Two electrons in a prolate quantum dot

Two electrons in a trap with frequencies 2, 2 and 1 have the relative Hamiltonian H = p² + ¼[4(x² + y²) + z²] + λ/r on ℝ³, in oscillator units, with λ = 14. E₁ ≤ E₂ ≤ … are its triplet levels that are odd in z, with angular momentum 0 about that axis.

Bounds, including ρ, are rounded outwards (lower ones down, upper ones up). Gaps come from the printed numbers.

At λ = 0, the levels (i + ½) + 2(j + 1), with i odd and j = 0, 2, …, begin with 3.5 at (1, 0), 5.5 at (3, 0), 7.5 at (1, 2), 7.5 at (5, 0), 9.5 at (3, 2), 9.5 at (7, 0), 11.5 at (1, 4), 11.5 at (5, 2), 11.5 at (9, 0) and 13.5 at (3, 4). The tangent 14/r ≥ 21/3.16 − 7r²/3.16³ takes 0.8874 off each squared trap frequency, leaving modes 0.3356 and 1.7643. So E₁ ≥ 8.913 from 6.6456 + 1.5 × 0.3356 + 1 × 1.7643 and E₂ ≥ 9.584 from 6.6456 + 3.5 × 0.3356 + 1 × 1.7643.

Trial functions are rᵏ Y(l, m = 0) exp(−0.35r²), with θ the angle from the z axis and |l| ≤ k ≤ D. H sends rᵏ to [l(l + 1) − k(k + 1)]rᵏ⁻² + λrᵏ⁻¹ + (1.4k + 2.1)rᵏ + (0.51 − 0.75 cos²θ)rᵏ⁺², and between l = 1, 3 and 5, cos²θ has diagonal 3/5, 23/45, 59/117 and couplings √(12/175) and √(400/6237).

Levels rise with λ, and if Eₙ₊₁ ≥ ρ, a state with mean η < ρ and variance σ² proves Eₙ ≥ η − σ²/(ρ − η). So start from E₁₀ ≥ 13.5, and raise λ while the Ritz value of E₉ (D = 28) stays under that.
λ | Ritz values just below η | η − σ²/(ρ − η) | from here on
4.5 | 11.04, 11.36, 12.89, 13.14 | 13.4134 − (3.4×10⁻⁸)/(13.5 − 13.4134) | E₉ ≥ 13.413
5 | 9.81, 11.21, 11.56, 13.04 | 13.3122 − (7.8×10⁻⁸)/(13.413 − 13.3122) | E₈ ≥ 13.312
5.75 | 9.72, 10.12, 11.46, 11.85 | 13.2710 − (1.6×10⁻⁸)/(13.312 − 13.2710) | E₇ ≥ 13.27
9.5 | 9.53, 11.08, 11.56, 12.69 | 13.2396 − (1.7×10⁻⁸)/(13.27 − 13.2396) | E₆ ≥ 13.239
11 | 8.47, 10.08, 11.60, 12.09 | 13.1695 − (5.9×10⁻⁹)/(13.239 − 13.1695) | E₅ ≥ 13.169
14 | 9.50, 11.11, 12.62 | 13.1019 − (1.7×10⁻⁹)/(13.169 − 13.1019) | E₄ ≥ 13.101

At λ = 14, take ρ = 13.101. On the lowest three Ritz vectors, each negative eigenvalue μ of H − ρ against (H − ρ)² gives one of Lehmann's lower bounds ρ + 1/μ, from E₃ down. E₁'s gap is relative to its Coulomb shift 6.00.
D | functions | E₃ | E₂ | E₁ | σ² for E₁ | gap | time
4 | 6 | [9.96, 14.01] | [4.88, 12.54] | ≤ 9.842 | 1.2 | – | 7 ms
6 | 12 | [10.73, 13.15] | [9.38, 11.54] | ≤ 9.564 | 0.37 | – | 10 ms
8 | 20 | [11.22, 12.82] | [9.73, 11.22] | [9.425, 9.505] | 0.078 | 1.3% | 10 ms
12 | 42 | [12.39, 12.63] | [11.100, 11.115] | [9.49500, 9.49537] | 0.0012 | 0.0062% | 30 ms
16 | 72 | [12.6110, 12.6169] | [11.11241, 11.11258] | [9.4952714, 9.4952739] | 8.7×10⁻⁶ | 4.2×10⁻⁵% | 40 ms
24 | 156 | [12.61669490, 12.61669535] | [11.112559829, 11.112559835] | [9.495273376, 9.495273378] | 1.4×10⁻¹⁰ | 3.3×10⁻⁸% | 0.11 s
For E₁ alone, ρ = 9.584 would have served too. E₁'s trial state has weights 0.5907, 0.3295, 0.0697, 0.0092, 0.0009 in l = 1, 3, 5, 7, 9, and under 0.0001 in each other l.